Ground-state bootstrap of three planar rotors with nematic coupling

The angles φⱼ have period 2π, and nⱼ = −i ∂/∂φⱼ has no cut-off. H = 0.5n₁² + n₂² + n₃² + V, with
  V = −cos φ₁ − cos φ₂ − cos φ₃ − 0.5 cos(2φ₁ − 2φ₃) − 0.5 cos(2φ₂ − 2φ₃).
Bound the ground energy E₀ on both sides.

Bounds are rounded outwards (lower ones down, upper ones up). Gaps and growth factors come from the printed numbers.

The ground state is invariant under (φ₁, φ₂, φ₃) → (−φ₁, −φ₂, −φ₃). For an angle θ, write i[H, θ] = 2κm with [θ, m] = i, and V′ = i[m, V]. The stationarity of m sin tθ is the recursion 2κt⟨m cos tθ m⟩ = ⟨V′ sin tθ⟩ − ½κt³⟨cos tθ⟩. For instance, at t = 1:
  θ = 2φ₁ − 2φ₃: κ = 6, m = (n₁ − 2n₃)/6, V′ = (sin φ₁ − 2 sin φ₃ + 3 sin(2φ₁ − 2φ₃) + 2 sin(2φ₂ − 2φ₃))/6
    ⟨m cos θ m⟩ = (3 + 2⟨cos(2φ₁ − φ₃)⟩ + ⟨cos(φ₁ − 2φ₃)⟩ − 36⟨cos(2φ₁ − 2φ₃)⟩ + 2⟨cos(2φ₁ − 2φ₂)⟩ − ⟨cos(3φ₁ − 2φ₃)⟩ − 2⟨cos(2φ₁ − 3φ₃)⟩ − 3⟨cos(4φ₁ − 4φ₃)⟩ − 2⟨cos(2φ₁ + 2φ₂ − 4φ₃)⟩)/144
  θ = φ₁: κ = 0.5, m = n₁, V′ = sin φ₁ + sin(2φ₁ − 2φ₃)
    ⟨m cos θ m⟩ = 0.5 − 0.25⟨cos φ₁⟩ − 0.5⟨cos 2φ₁⟩ + 0.5⟨cos(φ₁ − 2φ₃)⟩ − 0.5⟨cos(3φ₁ − 2φ₃)⟩
  θ = 2φ₂ − 2φ₃: κ = 8, m = 0.25n₂ − 0.25n₃, V′ = 0.25 sin φ₂ − 0.25 sin φ₃ + 0.25 sin(2φ₁ − 2φ₃) + 0.5 sin(2φ₂ − 2φ₃)
    ⟨m cos θ m⟩ = (2 + ⟨cos(2φ₂ − φ₃)⟩ + ⟨cos(φ₂ − 2φ₃)⟩ + ⟨cos(2φ₁ − 2φ₂)⟩ − 32⟨cos(2φ₂ − 2φ₃)⟩ − ⟨cos(3φ₂ − 2φ₃)⟩ − ⟨cos(2φ₂ − 3φ₃)⟩ − ⟨cos(2φ₁ + 2φ₂ − 4φ₃)⟩ − 2⟨cos(4φ₂ − 4φ₃)⟩)/128

For a real periodic F, H is the local energy ε = (H exp F)/exp F plus a positive form in the operators ∂ⱼ − ∂ⱼF. Take
  F = 0.91 cos φ₁ + 0.6 cos φ₂ + 0.59 cos φ₃ + 0.07 cos(2φ₁ − 2φ₃) + 0.05 cos(2φ₂ − 2φ₃)
  ∂₁F = −0.91 sin φ₁ − 0.14 sin(2φ₁ − 2φ₃)
  ∂₂F = −0.6 sin φ₂ − 0.1 sin(2φ₂ − 2φ₃)
  ∂₃F = −0.59 sin φ₃ + 0.14 sin(2φ₁ − 2φ₃) + 0.1 sin(2φ₂ − 2φ₃)
  ε = −0.585775 − 0.545 cos φ₁ − 0.4 cos φ₂ − 0.41 cos φ₃ + 0.207025 cos 2φ₁ + 0.18 cos 2φ₂ + 0.17405 cos 2φ₃ − 0.0826 cos(2φ₁ − φ₃) − 0.0637 cos(φ₁ − 2φ₃) − 0.059 cos(2φ₂ − φ₃) − 0.06 cos(φ₂ − 2φ₃) − 0.08 cos(2φ₁ − 2φ₃) − 0.014 cos(2φ₁ − 2φ₂) − 0.1 cos(2φ₂ − 2φ₃) + 0.0637 cos(3φ₁ − 2φ₃) + 0.0826 cos(2φ₁ − 3φ₃) + 0.06 cos(3φ₂ − 2φ₃) + 0.059 cos(2φ₂ − 3φ₃) + 0.0147 cos(4φ₁ − 4φ₃) + 0.014 cos(2φ₁ + 2φ₂ − 4φ₃) + 0.01 cos(4φ₂ − 4φ₃)
A sum of squares proves ε ≥ −1.76, so E₀ ≥ −1.76.

At level L, an operator O combines products of up to L of V's exponentials, and of up to L − 1 with one nⱼ. Every state has ⟨O†O⟩ ≥ 0, and the ground state is stationary and has ⟨O†[H, O]⟩ ≥ 0 too. The least and greatest ⟨H⟩ that they allow bound E₀, by exactly checked semidefinite duals. The gap is from the lower bound to the best trial energy, relative to the energy gained from V, −E₀ ≈ 1.38.

L | operators | lower, from ⟨O†O⟩ alone | lower | upper | gap | seconds
1 | 14 | −1.86 | −1.61 | none | 0.16 | 0.1
2 | 94 | −1.397 | −1.3885 | −0.24 | 0.0036 | 51

Trial states give E₀ ≤ −1.350 (a product state) and E₀ ≤ −1.3836 (all |nⱼ| ≤ 9). With constraints left out at level 2:

restriction | lower | distance from the best trial energy grows by
no exponential multiplies an nⱼ | −1.416 | ×6.6
no product of two exponentials | −1.435 | ×10
no new operator uses 2φ₁ − 2φ₃ | −1.394 | ×2.1

The constraints bound other means too. The last two columns are uncertified.

mean of | certified at level 2, with ⟨H⟩ ≤ the trial energy | an optimum of ⟨O†O⟩ ≥ 0 at level 1 | product state
cos(2φ₁ − 2φ₃) | [0.158, 0.171] | 0.38 | 0.093
cos(2φ₂ − 2φ₃) | [0.107, 0.121] | 0.34 | 0.054

Second-order perturbation theory gives −2.036, which is provably too low. The harmonic approximation min V + ½Σω, with min V ≈ −4 and ω ≈ 1.19, 2.12, 3.61, gives −0.54, which is provably too high.